Ground-state bootstrap of a chain of quartic oscillators

On the whole of ℝ³, with ħ = 1, H = ½(p_x² + p_y² + p_z²) + V and
  V = (x² + y² + z²) + (x⁴ + y⁴ + z⁴) + 3(x²y² + y²z²).
Bound the ground energy E₀ on both sides.

Bounds, including derived ones, are rounded outwards (lower ones down, upper ones up). Widths and growth factors come from the printed numbers, and keep two significant digits.

Expanded, V = x⁴ + 3x²y² + y⁴ + 3y²z² + z⁴ + x² + y² + z². The ground state is invariant under z → −z, y → −y, x → −x and (x, z) → (z, x). The partial derivatives of V are
  V_x = 4x³ + 6xy² + 2x
  V_y = 6x²y + 4y³ + 6yz² + 2y
  V_z = 6y²z + 4z³ + 2z
Stationarity, ⟨[H, O]⟩ = 0, gives
  O = xp_x: ⟨p_x²⟩ = 4⟨x⁴⟩ + 6⟨x²y²⟩ + 2⟨x²⟩
  O = yp_y: ⟨p_y²⟩ = 6⟨x²y²⟩ + 4⟨y⁴⟩ + 6⟨y²z²⟩ + 2⟨y²⟩
So E₀ = ⟨ε⟩, with ε = 3x⁴ + 9x²y² + 3y⁴ + 9y²z² + 3z⁴ + 2x² + 2y² + 2z².

Every state has ⟨O†O⟩ ≥ 0, and the ground state also has ⟨O†[H, O]⟩ ≥ 0, as O cannot lower its energy. For O = ∂_x + W, with a polynomial W, these are ⟨P⟩ ≥ 0 and ⟨N⟩ ≥ 0, where
  P = xV_x + W² − W_x, N = ½V_xx − 2WV_x + 0.5|∇W|², and likewise in the other variables.

From below:
  O = ∂_x + 1.9x: P₁ = 4x⁴ + 6x²y² + 5.61x² − 1.9
  O = ∂_y + 2.1y: P₂ = 6x²y² + 4y⁴ + 6y²z² + 6.41y² − 2.1
  O = ∂_z + 1.9z: P₃ = 6y²z² + 4z⁴ + 5.61z² − 1.9
  ε − 0.5P₁ − 0.5P₂ − 0.5P₃ = x⁴ + 3x²y² + y⁴ + 3y²z² + z⁴ − 0.805x² − 1.205y² − 0.805z² + 2.95
This equals 2.57 + 1.7x²y² + 1.7y²z² + vᵀGv, where the positive pivots of G's Gaussian elimination show that it is a sum of squares:
  v = (z², y², x², 1), G = [1, 0.65, 0, −0.4025; 0.65, 1, 0.65, −0.6025; 0, 0.65, 1, −0.4025; −0.4025, −0.6025, −0.4025, 0.38], pivots ≈ 1.0, 0.58, 0.27, 0.015
Hence E₀ ≥ 2.57.

From above:
  O = ∂_x + 2.8x: N₄ = −22.4x⁴ − 33.6x²y² − 5.2x² + 3y² + 4.92
  O = ∂_y + 3.1y: N₅ = −37.2x²y² − 24.8y⁴ − 37.2y²z² + 3x² − 6.4y² + 3z² + 5.805
  O = ∂_z + 2.8z: N₆ = −33.6y²z² − 22.4z⁴ + 3y² − 5.2z² + 4.92
  −ε − 0.2N₄ − 0.17N₅ − 0.2N₆ = 1.48x⁴ + 4.044x²y² + 1.216y⁴ + 4.044y²z² + 1.48z⁴ − 1.47x² − 2.112y² − 1.47z² − 2.95485
This equals −3.9 + 2.4x²y² + 2.4y²z² + vᵀGv:
  v = (z², y², x², 1), G = [1.48, 0.822, 0, −0.735; 0.822, 1.216, 0.822, −1.056; 0, 0.822, 1.48, −0.735; −0.735, −1.056, −0.735, 0.94515], pivots ≈ 1.5, 0.76, 0.59, 0.026
Hence E₀ ≤ 3.9.

Give weight 1 to x, y and z and weight 2 to each momentum. Both conditions, for all O up to a total weight, and stationarity, for products of two such O, form a semidefinite program in the moments. Its least and greatest ⟨H⟩ bound E₀, and its duals are checked exactly. The width between the bounds is relative to the zero-point energy, E₀ − min V ≈ 3.05.

constraints | free moments | lower | upper | width | seconds
⟨V⟩ with position moments only | 6 | 0 | none | — | 0.05
weight 2, without ⟨O†[H, O]⟩ ≥ 0 | 6 | 2.61 | none | — | 0.06
weight 2 (13 operators) | 6 | 2.61 | 3.75 | 0.37 | 0.1
weight 3 (32 operators) | 14 | 3.0491 | 3.082 | 0.011 | 0.2
weight 4 (71 operators) | 27 | 3.0512202 | 3.05151 | 9.5×10⁻⁵ | 0.5
weight 5 (140 operators) | 49 | 3.05122935 | 3.05122959 | 7.9×10⁻⁸ | 1

Trial states give E₀ ≤ 3.0602 (Hartree product) and E₀ ≤ 3.05122940 (24 oscillator states a variable). The bootstrap's upper bound passes the first at weight 4.

With constraints left out at weight 4, each bound's distance from the opposite end of the best interval, [3.05122935, 3.05122940], grows by the factor in brackets:

restriction | lower | upper
momenta appear in no product | 3.0439 (×800) | 3.61 (×2000)
no O above weight 2 mixes variables | 3.040 (×1200) | 3.092 (×150)
⟨O†O⟩ only to weight 3 | 3.0492 (×220) | 3.0577 (×23)
no O of weight 4 acts on x or z | 3.0495 (×190) | 3.079 (×99)
no O of weight 4 acts on y | 3.05047 (×83) | 3.071 (×70)

The same constraints bound other means. The further columns are uncertified.

mean of | certified at weight 4 | a loose optimum at weight 2, without ⟨O†[H, O]⟩ ≥ 0 | Hartree product state
x² | [0.21360, 0.21375] | 0.2596 | 0.21
y² | [0.19486, 0.19503] | 0.24 | 0.19
x²y² | [0.03875, 0.03885] | 0 within 10⁻⁴ | 0.041
x²z² | [0.04577, 0.04592] | 0.11 | 0.045
x⁴ | [0.12982, 0.12999] | 0.1110 | 0.13
p_x² | [1.17963, 1.17991] | 0.96 | 1.18

The loose optimum has ⟨x⁴⟩/⟨x²⟩² = 1.65, while the true ratio is in [2.841, 2.850]. The covariance of x² and y² is in [−0.00294, −0.00277], so they are anticorrelated. O = x − 0.06x³ − 0.08xy² has zero mean, ⟨O[H, O]⟩ ≤ 0.4495 and ⟨O²⟩ ≥ 0.1925, so E₁ − E₀ ≤ 2.336 (diagonalization gives 2.332).